Three protons and five neutrons in the 0f7/2 shell with J = 0 and J = 1 pairing: bounds on the lowest T = 1 level

Three protons and five neutrons occupy one j = 7/2 orbit, a finite basis of 16 states, as in the simplest model of ⁴⁸V on a ⁴⁰Ca core. In MeV,
H = −n₀ − 0.25 n₁,
where n_J counts the pairs of angular momentum J = 0, …, 7 (isospin 1 for even J, 0 for odd). Bound E, the lowest of the 184 levels with isospin T = 1 and any total spin I.

Bounds are rounded outwards (lower ones down, upper ones up). Gaps and percentages come from the printed numbers.

⟨H⟩ depends only on the mean n_J ≥ 0, so minimizing it under any conditions that every state obeys bounds E from below. There are 8·7/2 = 28 pairs, so E ≥ 28·(−1) = −28. Written as a sum over pairs, T² fixes Y = n₀ + n₂ + n₄ + n₆ at T(T + 1)/2 + 3·8·6/8 = 19. These sum rules give −21.25, at n₀ = 19 and n₁ = 9.

The square of the rank-k multipole operator (k = 1, …, 7) can't be negative. Recoupled into pairs, it is G_k = 8 + 2 Σ R_k(J) n_J ≥ 0, with R_k(J) = −8(−1)^J{7/2 7/2 J; 7/2 7/2 k} (a 6j symbol). The isovector one (k ≥ 1) is G′_k = 24 + 2 (Σ_(J even) − 3 Σ_(J odd)) R_k(J) n_J ≥ 0. The SO(5) quasi-spin Casimir gives n₀ = [(8 − v)(14 − v)/4 + t(t + 1) − 2]/8 at seniority v and reduced isospin t. State counting allows (v, t) = (2, 1), (2, 0), (4, 2), (4, 1), (6, 1) and (6, 0), with n₀ = 9/4, 2, 7/4, 5/4, 1/2 and 1/4, so 1/4 ≤ n₀ ≤ 9/4.

Of these 16 inequalities the minimum violates seven. Each step imposes the violated one that raises the bound most. Only the closest runners-up are named, and bounds come from the unrounded minima.
1. Imposing n₀ ≤ 9/4 gives E ≥ −4.50, at n₀ = 9/4, n₁ = 9 and n₂ = 67/4. In its place, G₃ (which was −41) would give −11.09, G₅ (which was −31) would give −11.30 and G′₇ (which was −56) would give −11.98.
2. G′₇ = 24 − (12870 n₀ + 30030 n₁ + 6006 n₂ + 8190 n₃ + 910 n₄ + 630 n₅ + 30 n₆ + 6 n₇)/6435 is −38.1 there. Imposing G′₇ ≥ 0 gives E ≥ −3.30, at n₀ = 9/4, n₁ ≈ 4.16, n₆ = 67/4 and n₇ ≈ 4.84. In its place, G₁ (which was −40) would give −4.35, G₃ (which was −9.2) would give no gain and G₆ (which was −4.7) would give no gain.
3. G₃ = 8 − (462 n₀ + 286 n₁ + 22 n₂ − 186 n₃ − 202 n₄ + 6 n₅ + 238 n₆ − 98 n₇)/231 is −16.9 there. Imposing G₃ ≥ 0 gives E ≥ −3.23, at n₀ = 9/4, n₁ ≈ 3.91, n₄ ≈ 8.63, n₆ ≈ 8.12 and n₇ ≈ 5.09. In its place, G′₂ (which was −16) would give −3.28.
4. G₅ = 8 − (6006 n₀ + 286 n₁ − 3146 n₂ + 78 n₃ + 2678 n₄ − 2178 n₅ + 742 n₆ − 98 n₇)/3003 is −6.41 there. Imposing G₅ ≥ 0 gives E ≥ −3.11, at n₀ = 9/4, n₁ ≈ 3.42, n₂ ≈ 1.89, n₄ ≈ 8.59, n₅ ≈ 5.58 and n₆ ≈ 6.27. In its place, G′₂ (which was −16) would give −3.21.
5. G₁ = 8 − (126 n₀ + 118 n₁ + 102 n₂ + 78 n₃ + 46 n₄ + 6 n₅ − 42 n₆ − 98 n₇)/63 is −8.59 there. Imposing G₁ ≥ 0 gives E ≥ −3.07, at n₀ = 9/4, n₁ ≈ 3.25, n₂ ≈ 3.61, n₄ ≈ 6.34, n₅ ≈ 0.247, n₆ ≈ 6.80 and n₇ ≈ 5.50.
6. G′₂ = 24 + (210 n₀ − 510 n₁ + 98 n₂ − 30 n₃ − 70 n₄ + 330 n₅ − 70 n₆ − 294 n₇)/105 is −7.3 there. Imposing G′₂ ≥ 0 gives E ≥ −2.98, at n₀ = 9/4, n₁ ≈ 2.908, n₂ = 73/24, n₄ ≈ 6.620, n₅ ≈ 1.512, n₆ ≈ 7.088 and n₇ ≈ 4.580.
Now all 16 hold, and G′₇ is no longer tight. The linear program's multipliers give a certificate, in which no term after the first is negative in this sector. Using Σ n_J = 28,
H = −1429/480 + (11/140) n₃ + (49/60) (9/4 − n₀) + (11/256) G₃ + (143/4480) G₅ + (393/8960) G₁ + (3/256) G′₂ + (41/480) (Y − 19) ≥ −1429/480.
Leaving out one group at a time, the linear program falls to −3.63 without seniority, to −3.28 without the odd-rank G_k and to −3.08 without the G′_k, and can spare the even-rank G_k.

Trial states in this sector bound E from above. The best T = 1 vector in 256 determinants (30 ms), with n_J ≈ 2.24, 0.92, 3.03, 1.43, 5.39, 2.68, 8.34, 3.97, gives E ≤ −2.47. The best vector's excess of 0.51 MeV over −2.98 comes from the certificate's terms (multiplier times value in the unrounded state), led by (3/256)·14.6 for G′₂ (34%), (393/8960)·2.67 for G₁ (23%), (11/140)·1.43 for n₃ (22%), (143/4480)·1.77 for G₅ (11%) and (11/256)·0.981 for G₃ (8%).

For O of the form a†a†a† (T1) or a†a†a (T2), the three-body terms of O†O + OO† ≥ 0 cancel, which leaves 37 matrix conditions on the n_J, of size ≤ 8. Step 6 violates 20, above all T2 at rank 3/2 and isospin 1/2. That one implies −54 n₀ − 95 n₁ + 100 n₂ + 66 n₃ − 19 n₄ + 126 n₅ − 20 n₆ − 27 n₇ ≥ 0, where step 6 has −294, and this cut alone gives −2.81. With all 37, a minimum (uncertified) has n_J ≈ 2.25, 1.85, 3.67, 0.80, 5.90, 2.09, 7.18, 4.26.
conditions | E ≥ | gap | time
sum rules | −21.25 | 1174% | <1 ms
linear program | −2.98 | 32% | 1 ms
+ T1 | −2.88 | 26% | 20 ms
+ T2 | −2.72 | 16% | 40 ms
Gaps to the upper bound are shares of the 1.60 MeV of binding below −0.87, the mean energy of all T = 1 states. So −2.72 ≤ E ≤ −2.47 MeV, with the lower bound from the T2 row, whose own certificate isn't printed.

Adding ⟨H⟩ ≤ −2.47 and extremizing each n_J encloses its mean in the true lowest state.
J | linear program | + T1, T2
0 | 1.62 to 2.25 | 1.96 to 2.25
1 | 0.88 to 3.37 | 0.88 to 2.03
2 | 0.78 to 6.68 | 2.26 to 5.15
3 | 0.00 to 5.05 | 0.41 to 3.34
4 | 2.37 to 9.09 | 4.32 to 7.65
5 | 0.00 to 6.72 | 1.03 to 4.65
6 | 5.05 to 10.48 | 6.20 to 9.14
7 | 0.77 to 6.31 | 2.16 to 5.00
An average state of this isospin has n₀ = 19/28, so the lowest one has at least 2.8 times as many J = 0 pairs.